²¹⁶Pb in the g9/2–i11/2–j15/2 shell model with a Gaussian force

²¹⁶Pb is modelled as eight neutrons outside an inert ²⁰⁸Pb core, in the finite basis of the orbits 1g9/2, 0i11/2 and 0j15/2 at ε = 0, 0.8 and 1.4 MeV. They interact only through the force v exp(−r₁₂²/(0.8 b)²), for oscillator orbitals of length b, with v = −40 MeV in spin singlets and 0 MeV in triplets. Bound the ground-state energy E, the lowest of 1,946,180 levels.

Bounds are rounded outwards (lower ones down, upper ones up). Gaps come from the printed numbers.

Diagonal elements of the interaction V, in MeV:
g9/2–g9/2, J = 0, 2, 4, 6, 8: −1.01, −0.40, −0.20, −0.13, −0.09
g9/2–i11/2, J = 1…10: 0, −0.02, −0.02, −0.05, −0.03, −0.08, −0.04, −0.16, −0.05, −0.50
g9/2–j15/2, J = 3…12: −0.63, −0.18, −0.25, −0.08, −0.16, −0.04, −0.12, −0.02, −0.09, 0
i11/2–i11/2, J = 0, 2, 4, 6, 8, 10: −1.10, −0.52, −0.26, −0.16, −0.11, −0.07
i11/2–j15/2, J = 2…13: −0.01, −0.03, −0.01, −0.07, −0.01, −0.11, −0.01, −0.17, −0.005, −0.30, −0.01, −0.95
j15/2–j15/2, J = 0, 2, 4, 6, 8, 10, 12, 14: −1.17, −0.60, −0.31, −0.20, −0.14, −0.11, −0.08, −0.07
Between J = 0 pairs in g9/2, i11/2, j15/2, V ≈ [−1.01, −0.42, −0.49; −0.42, −1.10, −1.07; −0.49, −1.07, −1.17].

Average over all determinants of (g9/2)⁸. Pair counts times means of the unrounded V are 28·(−0.179) for g9/2–g9/2. With Σε = 0, this centroid gives E ≤ −5.01.

H is the sum over 28 pairs of V + (ε₁ + ε₂)/7, whose lowest eigenvalues are at least −2.229 (J = 0⁺), −0.883 (J = 2⁺), −0.672 (J = 0⁺) and −0.635 (J = 13⁻). So E ≥ 28·(−2.229) ≥ −62.42. By Yang's bound one pair state holds at most 8·32/(2·38) = 64/19 pairs, so filling the multiplets gives E ≥ (64/19)·(−2.229) + (320/19)·(−0.883) + (64/19)·(−0.672) + (84/19)·(−0.635) ≥ −27.46.

Minimizing ⟨H⟩ over two-body density matrices that obey necessary conditions gives a lower bound. Coupled to good angular momentum, the matrix has 91 entries. D, Q and G require ⟨O†O⟩ ≥ 0 for O = aa, a†a† and a†a, and T1 and T2 require ⟨O†O + OO†⟩ ≥ 0 for a†a†a† and a†a†a, in blocks labelled by the rank and parity of O. Where a row's optimum clearly violates a block not yet imposed, one is named.
conditions | blocks, largest size | E ≥ | gap | violated eigenvalue | time
D | 25, 4 | −62.386 | 2662% | G(1⁺): −1.6 | 40 ms
DQ | 50, 4 | −62.386 | 2662% | G(1⁺): −1.6 | 0.1 s
DG | 53, 5 | −7.350 | 13% | T2(5/2⁺): −0.31 | 0.1 s
DQG | 78, 5 | −7.350 | 13% | T2(5/2⁺): −0.31 | 0.2 s
+T1 | 117, 24 | −7.349 | 13% | T2(5/2⁺): −0.16 | 1 s
+T2 | 160, 73 | −7.120 | 1.6% | – | 11 s
From above, Hartree–Fock (0.2 s) gives −5.303, seniority 0 (15 states, 10 ms) gives −7.069 and diagonalization in the better parity sector (973,142 states, 71 s) gives −7.087. So −7.120 ≤ E ≤ −7.087 MeV, with the lower bound from the +T2 row, whose own certificate isn't printed. Gaps to that upper bound are shares of 2.077 MeV, the trial state's gain below the centroid.

In the trial state, the DQG certificate's squares make up its gap of 0.263 MeV (D 52%, G 48%). Of its 28 G blocks, these matter most. Listed, from unrounded values, are the lowest eigenvalue at the DQ optimum, the MeV lost if the block is dropped, its squares' value in the trial state, and the main transitions in its leading square.
block | eigenvalue | loss | value | transitions
(1⁺) | −1.60 | 2.9 | 0.01 | 53% j15/2→j15/2, 17% g9/2→g9/2, 16% i11/2→i11/2
(2⁻) | −1.35 | 0.71 | 0.01 | 82% j15/2→i11/2, 18% i11/2→j15/2
(3⁻) | −1.35 | 0.30 | 0.05 | 44% j15/2→i11/2, 38% j15/2→g9/2, 11% i11/2→j15/2
(3⁺) | −1.60 | 0.16 | 0.003 | 59% j15/2→j15/2, 31% g9/2→g9/2, 8% i11/2→g9/2
(5⁺) | −1.60 | 0.11 | 0.003 | 73% j15/2→j15/2, 25% g9/2→g9/2
(4⁻) | −1.35 | 0.075 | 0.01 | 71% j15/2→i11/2, 22% i11/2→j15/2, 6% j15/2→g9/2
(7⁺) | −1.60 | 0.072 | 0.001 | 70% j15/2→j15/2, 29% g9/2→g9/2
(5⁻) | −1.35 | 0.058 | 0.01 | 45% j15/2→i11/2, 32% j15/2→g9/2, 19% i11/2→j15/2

The orbits' occupations (uncertified), and the number of pairs in the fullest J = 0 state, with I the total spin:
optimum | g9/2 | i11/2 | j15/2 | pairs | ⟨I²⟩
DQ | 1.74 | 3.19 | 3.07 | 28.00 | −2116.0
DQG | 4.79 | 2.15 | 1.06 | 2.73 | 0.0
+T1 | 4.80 | 2.14 | 1.06 | 2.74 | 0.0
+T2 | 5.40 | 1.77 | 0.83 | 2.76 | 0.7
Hartree–Fock | 8.00 | <0.001 | 0 | 0.80 | 9.0
seniority 0 | 5.49 | 1.71 | 0.80 | 2.75 | 0
diagonalization | 5.45 | 1.74 | 0.81 | 2.76 | 0.0

With ⟨H⟩ ≤ −7.08 added, the last rung proves that the lowest state has, on average, 4.74 to 6.05 nucleons in g9/2, 1.28 to 2.29 in i11/2 and 0.53 to 1.17 in j15/2. So g9/2 holds at least 1.95 fewer than the 8 of simple filling.